Lowest level of a decomino with hard, free and attractive walls

· A B · ·
· · C D ·
· E F G H
I J · · ·

In the union of these 10 unit squares, a particle has the energy ∫|∇ψ|² + ∮αψ², so that ∂ψ/∂n + αψ = 0 on the boundary. Here α = −0.5 along the right of J and the bottom of A; α = 0 (free, or Neumann) along the right of B, the top of D and the right of H; and α = ∞ (hard, ψ = 0) on every other wall. Bound the lowest eigenvalue λ, in the continuum, and decide its sign. How does λ respond to a change of one wall?

Bounds are rounded outwards (lower ones down, upper ones up). Gaps come from the printed numbers.

Along a straight run of squares, the energy per unit probability is at least the lowest level of an interval with the same length and end coefficients.

direction | runs | length | α at the ends | level ≥
along x | AB | 2 | 0, ∞ | 0.616
along x | CD | 2 | ∞, ∞ | 2.467
along x | EFGH | 4 | 0, ∞ | 0.154
along x | IJ | 2 | −0.5, ∞ | 0
along y | A | 1 | −0.5, ∞ | 1.358
along y | BCF | 3 | ∞, ∞ | 1.096
along y | DG | 2 | 0, ∞ | 0.616
along y | EJ | 2 | ∞, ∞ | 2.467
along y | H, I | 1 | ∞, ∞ | 9.869

No square's two runs are cheaper than G's, so slicing gives λ ≥ 0.77.

From above, try a piecewise bilinear ψ with these corner values:

 ·  0  0  0  ·  ·
 ·  0  0 15  0  ·
 ·  0  0 13  0  0
 0  0  0  0  0  0
 0  0  0  ·  ·  ·

Summed over A to J, ∫|∇ψ|² = (0 + 900 + 1186 + 1186 + 0 + 676 + 676 + 0 + 0 + 0)/6 = 2312/3 and ∫ψ² = (0 + 900 + 2356 + 2356 + 0 + 676 + 676 + 0 + 0 + 0)/36 = 1741/9. The integral of ψ² is 0 where α = −0.5. So λ ≤ 6936/1741 ≤ 3.984.

Hersch's method gives each shared edge its own number p, and adds p∫ψ² over that edge to the energy on one side and −p∫ψ² on the other, which changes nothing in total. Each square then separates into intervals with these Robin coefficients at their ends (α at walls), and λ is at least the lowest square's level. The table gives each interval's two coefficients and its ground state, with rounded constants and coordinates measured within the square, and adds up the exact levels, each rounded down.

square | x ends: ground state | y ends: ground state | level ≥
A | (∞, −0.5): sin(1.17x) | (−0.5, ∞): sin(1.17(1−y)) | 1.358 + 1.358 = 2.716
B | (0.5, 0): cos(0.653(1−x)) | (0, ∞): cos(πy/2) | 0.426 + 2.467 = 2.893
C | (∞, 0.1): sin(1.63x) | (0.2, 0): cos(0.433(1−y)) | 2.663 + 0.187 = 2.850
D | (−0.1, ∞): sin(1.50(1−x)) | (0.5, 0): cos(0.653(1−y)) | 2.263 + 0.426 = 2.689
E | (∞, −0.9): sin(0.542x) | (0.1, ∞): sin(1.63(1−y)) | 0.294 + 2.663 = 2.957
F | (0.9, 0): cos(0.827(1−x)) | (∞, −0.2): sin(1.43y) | 0.684 + 2.050 = 2.734
G | (0, 2.6): cos(1.15x) | (∞, −0.5): sin(1.17y) | 1.330 + 1.358 = 2.688
H | (−2.6, 0): cosh(2.63(1−x)) | (∞, ∞): sin(πy) | −6.903 + 9.869 = 2.966
I | (∞, −2.7): sinh(2.67x) | (∞, ∞): sin(πy) | −7.153 + 9.869 = 2.716
J | (2.7, −0.5): sin(0.695x + 0.25) | (∞, −0.1): sin(1.50y) | 0.483 + 2.263 = 2.746

Hence λ ≥ 2.688, set by G. Subdividing tightens this. Each row below uses the optimal p on its grid for the lower bound, and Rayleigh–Ritz with piecewise biquadratic functions for the upper one. The best trial state's kinetic energy is 3.09. Graded parts grow as 1:3:5:… from both ends.

parts per side | numbers p | functions | lower | upper | gap/kinetic energy | time
1 | 10 | 27 | 2.782 | 3.178 | 13% | 7 ms
2 equal | 60 | 137 | 2.910 | 3.124 | 6.9% | 10 ms
4 graded | 280 | 597 | 3.009 | 3.094 | 2.8% | 40 ms
8 graded | 1200 | 2477 | 3.050 | 3.083 | 1.1% | 0.1 s
16 graded | 4960 | 10077 | 3.066 | 3.079 | 0.42% | 0.5 s

The attraction is too weak to pull λ below zero, which slicing is the first to prove.

With a single wall changed, the same two methods give these enclosures of λ, for seven of the 16 walls.

wall | α | lower | upper
bottom of A | −0.5 → 0 | 3.073 | 3.090
right of J | −0.5 → 0 | 3.062 | 3.081
right of H | 0 → ∞ | 3.062 | 3.081
top of D | 0 → ∞ | 4.023 | 4.087
right of B | 0 → ∞ | 3.681 | 3.745
right of D | ∞ → 0 | 1.766 | 1.805
top of AB | ∞ → 0 | 1.561 | 1.604